A one-dimensional atom A₂BC with contact forces

The real line holds two bosons A of mass 1 and charge −1, one particle B of mass 5 and charge −1 and a fixed centre C of charge 1. H = Σpᵢ²/2mᵢ + Σgᵢⱼδ(xᵢ − xⱼ) over six pairs (ħ = 1), with the charges' products g(AA) = 1, g(AB) = 1, g(AC) = −1 and g(BC) = −1. Is A₂BC stable, and where is the bottom E of its spectrum?

Decimal bounds are rounded outwards (lower ones down, upper ones up). Percentages come from the printed bounds.

A pair of reduced mass μ has the cusp exp(−κ|x|), with κ = −μg: κ(AA) = −1 × 1/2 = −1/2, κ(AB) = −1 × 5/6 = −5/6, κ(AC) = 1 × 1 = 1 and κ(BC) = 1 × 5 = 5. So AC is bound at −½ × 1 × 1 = −1/2 and BC is bound at −½ × 5 × 1 = −5/2.

Share each particle's kinetic energy equally among its attractive pairs (one for A, one for B), which then have reduced masses μ(AC) = 1 and μ(BC) = 5. Dropping the AA and AB repulsion leaves E ≥ −Σμg²/2 = −7/2 = −3.5000.

Barta: E is at least the least Hψ/ψ of any positive ψ. The product ψ of the six cusps cancels every δ, and decays in each gap at the rate a = Σκ of the pairs spanning it. With vᵢ = −∂ᵢ ln ψ/mᵢ, the six orderings up to reflection have
ordering | a | v | Hψ/ψ = −Σ½mv²
AABC | −1/3, 1/3, 7 | 1/3, −2/3, −4/3, 0 | −1/18 − 2/9 − 40/9 = −85/18
AACB | −1/3, 1/3, 10/3 | 1/3, −2/3, 0, 2/3 | −1/18 − 2/9 − 10/9 = −25/18
ABAC | −1/3, 14/3, 7 | 1/3, −1, −7/3, 0 | −1/18 − 5/2 − 49/18 = −95/18
ABCA | −1/3, 14/3, −1/3 | 1/3, −1, 0, −1/3 | −1/18 − 5/2 − 1/18 = −47/18
ACAB | −1/3, 14/3, 10/3 | 1/3, 0, 4/3, 2/3 | −1/18 − 8/9 − 10/9 = −37/18
BAAC | 10/3, 14/3, 7 | −2/3, −4/3, −7/3, 0 | −10/9 − 8/9 − 49/18 = −85/18
The least value, in ABAC, proves E ≥ −95/18 ≥ −5.2778. The rate between A and ABC is −1/3, so ψ is not normalizable and is no trial state.

The v need not be a gradient. Squaring ∂ᵢ + mᵢvᵢ proves E ≥ −max Σ½mv² whenever the separation speeds of two neighbours, before and after their exchange, add up to at least −2g: −2 for AA, −2 for AB, 2 for AC and 2 for BC. The centre C keeps v = 0. The optimum rounds to this, with v reversed and negated in mirror images.
ordering | v | Σ½mv²
AABC | 0, −0.2, −1, 0 | 2.52
AACB | 0, −0.26, 0, 1 | 2.5338
ABAC | 0, −0.6, −1.8, 0 | 2.52
ABCA | −0.11, −1, 0, 0.2 | 2.52605
ACAB | 0, 0, 1.74, 0.63 | 2.50605
BAAC | −0.01, −1.01, −2, 0 | 2.5103
In ABCA, for instance, AB has −0.89 − 1.11 = −2 with BACA, BC has 1 + 1 = 2 with ACBA and CA has 0.2 + 1.8 = 2 with ABAC. Hence E ≥ −2.5338.

For an upper bound, let the rate in a gap depend freely on the two groups that it separates: a = 0.01 for A–ABC, 4.6 for B–A₂C, 5.6 for C–A₂B, 0.24 for A₂–BC and 5 for AB–AC.
ordering | probability, rounded to sum to 1 | v | Σ½mv² | contacts Σga
AABC | 0.0342 | −0.01, −0.23, −1.072, 0 | 2.899 | 0.01 + 0.24 − 5.6 = −5.35
AACB | 0.0417 | −0.01, −0.23, 0, 0.92 | 2.143 | 0.01 − 0.24 − 4.6 = −4.83
ABAC | 0.0017 | −0.01, −0.998, −0.6, 0 | 2.670 | 0.01 + 5 − 5.6 = −0.59
ABCA | 0.9204 | −0.01, −0.998, 0, 0.01 | 2.490 | 0.01 − 5 − 0.01 = −5
ACAB | 0.0020 | −0.01, 0, 0.4, 0.92 | 2.196 | −0.01 − 5 + 4.6 = −0.41
BAAC | under 0.0001 | −0.92, −0.4, −0.6, 0 | 2.376 | 4.6 + 5 − 5.6 = 4
The unrounded entries give E ≤ −2.4990, and sums of 3, 8 and 24 such functions, with identical particles told apart and then symmetrized, give −2.5013, −2.5026 and −2.5038 (0.80 s).

Against E ≤ −2.5038, relative gaps are 40% for shared kinetic energy, 111% for Barta and 0.89% for the unrounded v, whose bound is −2.5262 (10 ms). Dropping the AA repulsion lowers that to −2.540. Dropping the AB repulsion lowers that to −3.189.

The same bound on the fragments gives thresholds of at least −2.5192 for A + ABC, −5/2 for A₂ + BC, at least −0.6945 for B + A₂C, −1/2 for AB + AC and 0 for C + A₂B. The upper bound is not below the value for A + ABC, so stability is left open.